Relaxation rate of a birth–death process with pairwise autocatalysis

A count n = 0, 1, 2, … rises by one at rate b(n) = 0.5 + n(n − 1) (inflow + pairwise autocatalysis) and falls by one at rate d(n) = 0.1n(n − 1)(n − 2) + 3 min(n, 2) (three-body loss + service). Bound the generator's gap Δ, with no cut-off on n.

Bounds are rounded outwards (lower ones down, upper ones up), and the constant B in Hardy's inequality is rounded up. Percentages come from the printed bounds.

For any observable f, the differences f(n+1) − f(n) decay under a tridiagonal matrix whose row n is −d(n), a(n) = b(n) + d(n+1), −b(n+1). Constants drop out, so its lowest level is Δ. A positive trial vector with successive ratios v(n) gives Chen's Barta-type bound Δ ≥ inf κ(n), κ = a(n) − d(n)/v(n−1) − b(n+1)v(n).
With v = 1, κ = 0.3n² − 2.3n for n ≥ 2, and runs 3, 1, −3.4, −4.2, −4.4, −4, −3, …. Its least value is at n = 4, and gives no bound.

From π(n+1)/π(n) = b(n)/d(n+1), the equilibrium π runs 0.808, 0.135, 0.011, 0.0043, 0.0033, 0.0034, 0.0039, 0.0044, 0.0047, 0.0047, 0.0044, 0.0038, 0.0030, 0.0023, …, with median 0 and peaks at 0 and 9. Hardy's inequality gives Δ ≥ 1/(4B), where B is the largest product of a tail's probability and the resistance Σ1/(πb) between it and the median. From the unrounded π, the largest is 0.0353 × 128 for n ≥ 6. So Δ ≥ 1/(4 × 4.52) ≥ 0.0553.

To force κ ≥ x, take p(n) = b(n+1)v(n) from the pivots p(n) = a(n) − x − b(n)d(n)/p(n−1):
n | b | d | a | p at x = 0.188, rounded down | at 0.189, up
0 | 0.5 | 0 | 3.5 | 3.312 | 3.311
1 | 0.5 | 3 | 6.5 | 5.8591 | 5.858
2 | 2.5 | 6 | 9.1 | 6.3518 | 6.3504
3 | 6.5 | 6.6 | 14.9 | 7.958 | 7.9556
4 | 12.5 | 8.4 | 24.5 | 11.117 | 11.113
5 | 20.5 | 12 | 38.5 | 16.183 | 16.175
6 | 30.5 | 18 | 57.5 | 23.387 | 23.37
7 | 42.5 | 27 | 82.1 | 32.846 | 32.81
8 | 56.5 | 39.6 | 112.9 | 44.594 | 44.519
9 | 72.5 | 56.4 | 150.5 | 58.618 | 58.463
10 | 90.5 | 78 | 195.5 | 74.888 | 74.568
11 | 110.5 | 105 | 248.5 | 93.38 | 92.715
12 | 132.5 | 138 | 310.1 | 114.09 | 112.7
13 | 156.5 | 177.6 | 380.9 | 137.09 | 134.09
14 | 182.5 | 224.4 | 461.5 | 162.58 | 155.9
15 | 210.5 | 279 | 552.5 | 191.07 | 175.6
16 | 240.5 | 342 | 654.5 | 223.83 | 185.92
17 | 272.5 | 414 | 768.1 | 263.89 | 161.12
18 | 306.5 | 495.6 | 893.9 | 318.08 | −49.073
19 | 342.5 | 587.4 | 1032.5 | 399.81 | –
20 | 380.5 | 690 | 1184.5 | – | –
As p(19) ≥ b(20), continue with v = 1. Then κ(20 + j) − 0.188 ≥ 0.3j² + 9.7j + 73.812 ≥ 0, so Δ ≥ 0.188. The pivot −49.073 shows that a finite block has a level at or below 0.189, so Δ ≤ 0.189.

The same two tests, with x optimized:
pivots kept | tail v | Δ ≥ | Δ ≤ | width over the best upper bound | seconds
4 | 1 | none | 1.84 | – | 0.05
7 | 1 | none | 0.568 | – | 0.04
11 | 1 | none | 0.248 | – | 0.04
15 | 1 | 0.1801 | 0.1955 | 8.2% | 0.04
19 | 1 | 0.18812 | 0.18885 | 0.39% | 0.05
22 | 1 | 0.188356 | 0.188411 | 0.029% | 0.05
26 | 1 | 0.188370 | 0.188372 | 0.0011% | 0.04

So 0.188370 ≤ Δ ≤ 0.188372, a width of 0.0011% of the upper bound. Hardy reaches 29% of that bound. The test function n has ⟨b⟩/Var n ≈ 4.03/3.78, about 5.66 times that bound (uncertified).